Lowest energy at 2/3 flux quantum per cell in an oblique lattice with plane group p1

A spinless charge in the infinite plane has H = (−i∇ − A)² + V, with

V = 0.4 C₁ + 0.4 C₂ − 0.3 C₃
C₁ = cos x
C₂ = sin y
C₃ = cos(x + y)

The coordinates are the phases bᵢ·r of the cell's reciprocal basis, so ∇² = ∂x² + 0.5∂x∂y + 2∂y², with energies in units of ħ²b₁²/2m. Reciprocal vectors G = (h, j) have integer entries, and |G|² = h² + 0.5hj + 2j². Lengths are in units of 1/b₁. The field B = curl A is uniform, and B times the cell's area is 2π × 2/3. Bound the bottom E₀ of the spectrum.

Bounds are rounded outwards (lower ones down, upper ones up) unless marked ≈, and the factors exp(−X/2) and √(1 − exp(−X)) below are rounded up. Percentages come from the printed numbers.

The cell's area is 4π²/√1.9375, so B ≈ 0.1476895, and without V the Landau levels are (2n + 1)B. Term by term V ≥ −(0.4×1 + 0.4×1 + 0.3×1) = −1.1, and subdividing the cell proves V ≥ v = −0.956. Hence E₀ ≥ B + v ≥ −0.809. By the diamagnetic inequality, E₀ is also at least its value with no field, which plane waves put above −0.129. To mix the two, let K = (−i∇ − A)² ≥ B and write H = 0.1K + (0.9K + V). The bracket is at least the bottom of −0.9∇² + V, which plane waves put above −0.142. So E₀ ≥ 0.1B − 0.142 ≥ −0.128, better than either.

Let P project on the lowest Landau level. It turns a wave exp(iG·r) into exp(−X/2) times a unitary, with X = |G|²/2B. These are the waves of V and V²:

wave | G² | sum of coefficients' sizes ≤ | X | exp(−X/2) ≤
C₁ | 1 | 1 | 3.385 | 0.185
C₂ | 2 | 1 | 6.77 | 0.034
C₃ | 3.5 | 1 | 11.8 | 0.003
C₄ = sin x | 1 | 1 | 3.385 | 0.185
C₅ = cos y | 2 | 1 | 6.77 | 0.034
C₆ = sin(x − y) | 2.5 | 1 | 8.46 | 0.015
C₇ = sin(x + y) | 3.5 | 1 | 11.8 | 0.003
C₈ = cos 2x | 4 | 1 | 13.5 | 0.002
C₉ = cos(2x + y) | 7 | 1 | 23.7 | 0.001
C₁₀ = cos 2y | 8 | 1 | 27.1 | 0.001
C₁₁ = sin(x + 2y) | 10 | 1 | 33.9 | 0.001
C₁₂ = cos(2x + 2y) | 14 | 1 | 47.4 | 0.001

So ‖PVP‖ ≤ 0.4×0.185 + 0.4×0.034 + 0.3×0.003 = 0.0885. Each wave leaks out of the level with amplitude √(1 − exp(−X)), so the squared coupling to higher levels is at most (0.4×0.983 + 0.4×1 + 0.3×1)² ≤ 1.196. It's also at most ‖PV²P‖, and
V² = 0.205 + 0.12 C₄ − 0.12 C₅ − 0.16 C₆ + 0.16 C₇ + 0.08 C₈ − 0.12 C₉ − 0.08 C₁₀ − 0.12 C₁₁ + 0.045 C₁₂
makes that at most 0.205 + 0.12×0.185 + 0.12×0.034 + 0.16×0.015 + 0.16×0.003 + 0.08×0.002 + 0.12×0.001 + 0.08×0.001 + 0.12×0.001 + 0.045×0.001 ≤ 0.235. The two blocks of H are at least B − 0.0885 ≥ 0.0591 and 3B + v ≥ −0.5130. The 2×2 matrix with that diagonal and squared coupling 0.235 gives E₀ ≥ −0.790, which is no improvement. From above, the level's Gaussian state damps each wave by exp(−X). Centred at (1, 3/2)π, where C₁ ≈ −1.00, C₂ ≈ −1.00 and C₃ ≈ 0, it gives E₀ ≤ 0.134.

The unitaries for (1, 0) and (0, 1) commute up to exp(±2πi × 3/2), so they reduce to 2×2 clock and shift matrices, times phases exp(iθ₁) and exp(iθ₂). Now let P keep N levels. At each θ, Ritz's method gives an upper bound. Any E < (2N + 1)B + v is a lower one if no eigenvalue falls below it on subtracting [PV²P − (PVP)²]/[(2N + 1)B + v − E] (Schur). The best state's energy is stationary in θ, so a grid of half-spacing δ misses it by at most ½Σ|V(G)|(|h| + |j|)²δ² ≈ 1.00δ², an allowance that the lower bounds include.

N | (2N + 1)B + v | E₀ ≥ | E₀ ≤ | width/(B − E₀) | allowance for θ | time
1 | −0.51 | −0.775 | 0.073 | 425% | 0.0076 | 0.2 s
2 | −0.22 | −0.559 | 0.068 | 314% | 0.0076 | 0.2 s
4 | 0.37 | −0.259 | 0.025 | 142% | 0.0076 | 0.2 s
8 | 1.55 | −0.082 | −0.027 | 28% | 0.00085 | 1.2 s
32 | 8.64 | −0.05272 | −0.05178 | 0.47% | 0.00085 | 4.6 s

So −0.05272 ≤ E₀ ≤ −0.05178, and the lattice lowers the energy by between 0.19946 and 0.20041. The table's percentages take B − E₀ as 0.19946. At other fields:

flux quanta | B | E₀ | B − E₀
0 | 0 | [−0.129, −0.128] | [0.128, 0.129]
2/3 | 0.1476895 | [−0.05272, −0.05178] | [0.19946, 0.20041]
1 | 0.2215 | [−0.030, −0.029] | [0.250, 0.252]
2 | 0.4431 | [0.114, 0.116] | [0.327, 0.330]